Three-index conditions on a few orbitals: MgCl at 3.8 Å, (9e, 8o)

The bond is stretched from 2.23 to 3.8 Å. H is the Coulomb Hamiltonian of 9 electrons in the 8 natural orbitals of a ²A₁ CASSCF/def2-SVP solution, with 10 inner orbitals (6 a₁, 2 b₁, 2 b₂) kept full. This finite model is defined by its integrals in double precision, and its lower bounds say nothing about the continuum.

Orbitals (C2v labels; main atomic weights; outer means beyond the valence shells):
1 (a₁): σ on Cl; Cl 3s 86%, Cl 3p 10%
2 (b₁), 3 (b₂): Cl 3pπ
4 (a₁): σ; Cl 3p 69%, Mg 3s 15%
5 (a₁): σ*; Mg 3s 77%, Cl 3p 14%
6 (a₁): partly outer σ
7 (b₁), 8 (b₂): outer Cl dπ

The determinant Φ with occupations |22221000⟩ and unpaired spins up lies at −658.8445 hartree. E is H's lowest doublet eigenvalue, in millihartree (mEh) from there, and −E will be called the correlation energy. On which orbitals must T1 and T2′ be imposed to mend the DQG lower bound?

Energy bounds are rounded outwards (lower ones down, upper ones up). The gaps and percentages that follow come from the printed numbers.

⟨H⟩ is linear in the one- and two-electron density matrices (the moments), so its minimum under conditions that every state obeys is a lower bound, here certified in interval arithmetic. The minimizing moments are called the optimum. With annihilators a, occupations n = a†a and their total N, ⟨B†B⟩ ≥ 0 for any linear combination B of monomials aa (D), a†a† (Q) or a†a (G). For aaa (T1) or a†aa (T2), the three-electron terms cancel in ⟨B†B + BB†⟩ ≥ 0. T2′ is ⟨B†B + CC†⟩ ≥ 0, where C is of type a†aa and B adds single annihilators to it. With S_z = S = 1/2, the sum rules are ⟨X(N↑ − 5)⟩ = ⟨X(N↓ − 4)⟩ = ⟨XS₊⟩ = 0 for X = 1 or a†a.

Full CI (616 ²A₁ functions) gives a state Ψ with the leading weights |22221000⟩ 0.979, |22201200⟩ 0.0032, |21211110⟩ 0.0029, |22111101⟩ 0.0029, |21121011⟩ 0.0018, |22202100⟩ 0.0016 and occupations 1.998, 1.991, 1.991, 1.979, 1.002, 0.018, 0.011, 0.011. Ψ proves E ≤ −45.2643 and is numerically exact, so a lower bound's gap to that is its own slack. DQG gives E ≥ −52.19 in 0.8 s, a gap of 6.9257 mEh, or 15% of the correlation energy.

Restricted to k orbitals, T1 and T2′ are matrices with one row for each operator, or C(2k,3) + 2k C(2k,2) + 2k rows. The DQG optimum, with (uncertified) occupations 1.996, 1.985, 1.985, 1.975, 1.012, 0.021, 0.012, 0.012, violates them by over 10⁻⁵ on 4 of the 28 pairs, 34 of the 56 triples and 67 of the 70 quadruples of orbitals. An eigenvalue is the least value of a condition's mean square over B with coefficients of norm 1. Each line below adds the conditions on one of the most violated sets to DQG, or on all sets of a size at once, as separate matrices.
orbitals | rows | lowest eigenvalue | E ≥ | DQG gap closed
{2,7} | 32 | −0.00054 | −52.13 | 0.9%
{3,8} | 32 | −0.00054 | −52.13 | 0.9%
{2,7,8} | 116 | −0.0017 | −51.80 | 5.6%
{3,7,8} | 116 | −0.0017 | −51.80 | 5.6%
{2,6,7} | 116 | −0.0017 | −51.93 | 3.8%
{2,4,6,7} | 288 | −0.0028 | −51.49 | 10%
{3,4,6,8} | 288 | −0.0028 | −51.49 | 10%
{2,3,7,8} | 288 | −0.0027 | −50.75 | 21%
{4,5,6,7} | 288 | −0.0021 | −51.86 | 4.8%
all pairs | 896 | – | −52.05 | 2.0%
all triples | 6496 | – | −50.88 | 19%

Now grow the best of those quadruples, 2, 3 [Cl 3pπ] and 7, 8 [outer Cl dπ], by adding each time the orbital that exposes the lowest eigenvalue. The DQG optimum violates T1 on the set. For B = a₈↓a₃↓a₂↓ (braces are anticommutators), {B†, B} = n₂↓n₃↓n₈↓ + (1−n₂↓)(1−n₃↓)(1−n₈↓) = 1 − n₂↓ − n₃↓ − n₈↓ + n₂↓n₃↓ + n₂↓n₈↓ + n₃↓n₈↓ has the mean 0.0011 in Ψ, but −0.0009 in that optimum.
The DQG optimum violates T2′ on the set. Take B₁ = a†₈↑a₇↑a₃↓ and B₂ = a†₈↑a₈↓a₂↑.
rounded mean of | Ψ | DQG
{B₁†, B₁} = n₃↓n₇↑(1−n₈↑) + (1−n₃↓)(1−n₇↑)n₈↑ = n₈↑ + n₃↓n₇↑ − n₃↓n₈↑ − n₇↑n₈↑ | 0.0059 | 0.0055
{B₂†, B₂} = n₂↑(1−n₈↑)n₈↓ + (1−n₂↑)n₈↑(1−n₈↓) | 0.0024 | 0.0012
{B₁†, B₂} = [(1−n₈↑) + n₈↑]a†₃↓a†₇↑a₈↓a₂↑ = a†₃↓a†₇↑a₈↓a₂↑ | −0.0030 | −0.0036
In the last column the cross term's size exceeds the Cauchy–Schwarz limit √(0.0055×0.0012) = 0.0026. For B = B₁ + 2B₂, ⟨B†B + BB†⟩ = 0.0055 + 4×0.0012 − 4×0.0036 = −0.0041, against 0.0035 in Ψ. With 288 rows on {2,3,7,8} (1.1 s), E ≥ −50.75: 21% of the DQG gap is closed.

Adding orbital 1, 4, 5 or 6 would expose an eigenvalue of −0.00087, −0.00055, −0.00025 or −0.0016, so 6 [partly outer σ] is next. The previous optimum violates T1 on the enlarged set. Take B₁ = a₇↓a₆↓a₆↑ and B₂ = a₇↓a₂↓a₂↑.
rounded mean of | Ψ | optimum
{B₁†, B₁} = n₆↑n₆↓n₇↓ + (1−n₆↑)(1−n₆↓)(1−n₇↓) = 1 − n₆↑ − n₆↓ − n₇↓ + n₆↑n₆↓ + n₆↑n₇↓ + n₆↓n₇↓ | 0.98312 | 0.98288
{B₂†, B₂} = n₂↑n₂↓n₇↓ + (1−n₂↑)(1−n₂↓)(1−n₇↓) | 0.00130 | 0.00034
{B₁†, B₂} = [n₇↓ + (1−n₇↓)]a†₆↑a†₆↓a₂↓a₂↑ = a†₆↑a†₆↓a₂↓a₂↑ | −0.01329 | −0.02146
In the last column the cross term's size exceeds the Cauchy–Schwarz limit √(0.98288×0.00034) = 0.01828. For B = B₁ + 35B₂, ⟨B†B + BB†⟩ = 0.98288 + 1225×0.00034 − 70×0.02146 = −0.10282, against 1.64532 in Ψ.
The previous optimum violates T2′ on the enlarged set. Take B₁ = a†₇↑a₆↓a₂↓ and B₂ = a†₆↑a₇↓a₂↓.
rounded mean of | Ψ | optimum
{B₁†, B₁} = n₂↓n₆↓(1−n₇↑) + (1−n₂↓)(1−n₆↓)n₇↑ = n₇↑ + n₂↓n₆↓ − n₂↓n₇↑ − n₆↓n₇↑ | 0.0070 | 0.0075
{B₂†, B₂} = n₂↓(1−n₆↑)n₇↓ + (1−n₂↓)n₆↑(1−n₇↓) | 0.0013 | −0.0003
{B₁†, B₂} = −[n₂↓ + (1−n₂↓)]a†₆↑a†₆↓a₇↓a₇↑ = −a†₆↑a†₆↓a₇↓a₇↑ | −0.0024 | −0.0030
The last column's −0.0003 for B₂ is already impossible, and the cross term makes it worse. For B = B₁ + 2B₂, ⟨B†B + BB†⟩ = 0.0075 − 4×0.0003 − 4×0.0030 = −0.0057, against 0.0026 in Ψ. With 580 rows on {2,3,6,7,8} (1.2 s), E ≥ −50.26: 28% of the DQG gap is closed.

Adding orbital 1, 4 or 5 would expose an eigenvalue of −0.0014, −0.0035 or −0.0024, so 4 [σ] is next. The previous optimum violates T1 on the enlarged set. Take B₁ = a₆↑a₄↓a₂↑ and B₂ = a₇↑a₂↓a₂↑.
rounded mean of | Ψ | optimum
{B₁†, B₁} = n₂↑n₄↓n₆↑ + (1−n₂↑)(1−n₄↓)(1−n₆↑) = 1 − n₂↑ − n₄↓ − n₆↑ + n₂↑n₄↓ + n₂↑n₆↑ + n₄↓n₆↑ | 0.0039 | 0.0027
{B₂†, B₂} = n₂↑n₂↓n₇↑ + (1−n₂↑)(1−n₂↓)(1−n₇↑) | 0.0013 | 0.0006
{B₁†, B₂} = [n₂↑ + (1−n₂↑)]a†₄↓a†₆↑a₇↑a₂↓ = a†₄↓a†₆↑a₇↑a₂↓ | 0.0012 | 0.0019
In the last column the cross term's size exceeds the Cauchy–Schwarz limit √(0.0027×0.0006) = 0.0013. For B = B₁ − 2B₂, ⟨B†B + BB†⟩ = 0.0027 + 4×0.0006 − 4×0.0019 = −0.0025, against 0.0043 in Ψ.
The previous optimum violates T2′ on the enlarged set. Take B₁ = a†₇↑a₇↓a₄↓ and B₂ = a†₆↑a₇↓a₂↓.
rounded mean of | Ψ | optimum
{B₁†, B₁} = n₄↓(1−n₇↑)n₇↓ + (1−n₄↓)n₇↑(1−n₇↓) = n₇↑ − n₄↓n₇↑ + n₄↓n₇↓ − n₇↑n₇↓ | 0.0027 | 0.0018
{B₂†, B₂} = n₂↓(1−n₆↑)n₇↓ + (1−n₂↓)n₆↑(1−n₇↓) | 0.0013 | 0.0010
{B₁†, B₂} = −[n₇↓ + (1−n₇↓)]a†₄↓a†₆↑a₇↑a₂↓ = −a†₄↓a†₆↑a₇↑a₂↓ | −0.0012 | −0.0019
In the last column the cross term's size exceeds the Cauchy–Schwarz limit √(0.0018×0.0010) = 0.0013. For B = B₁ + B₂, ⟨B†B + BB†⟩ = 0.0018 + 0.0010 − 2×0.0019 = −0.0010, against 0.0016 in Ψ. With 1,024 rows on {2,3,4,6,7,8} (1.6 s), E ≥ −48.75: 50% of the DQG gap is closed.

Adding orbital 1 or 5 would expose an eigenvalue of −0.0017 or −0.0020, so 5 [σ*] is next. With 1,652 rows on {2,3,4,5,6,7,8} (3.5 s), E ≥ −47.77: 64% of the DQG gap is closed.

Orbital 1 [σ on Cl] comes last. With 2,496 rows on {1,2,3,4,5,6,7,8} (10 s), E ≥ −45.3243: 99.1% of the DQG gap is closed, and 0.0600 mEh (0.13% of the correlation energy) is left.

So 6 of the 8 orbitals, with 41% of the rows, bring 50% of what all 8 gain.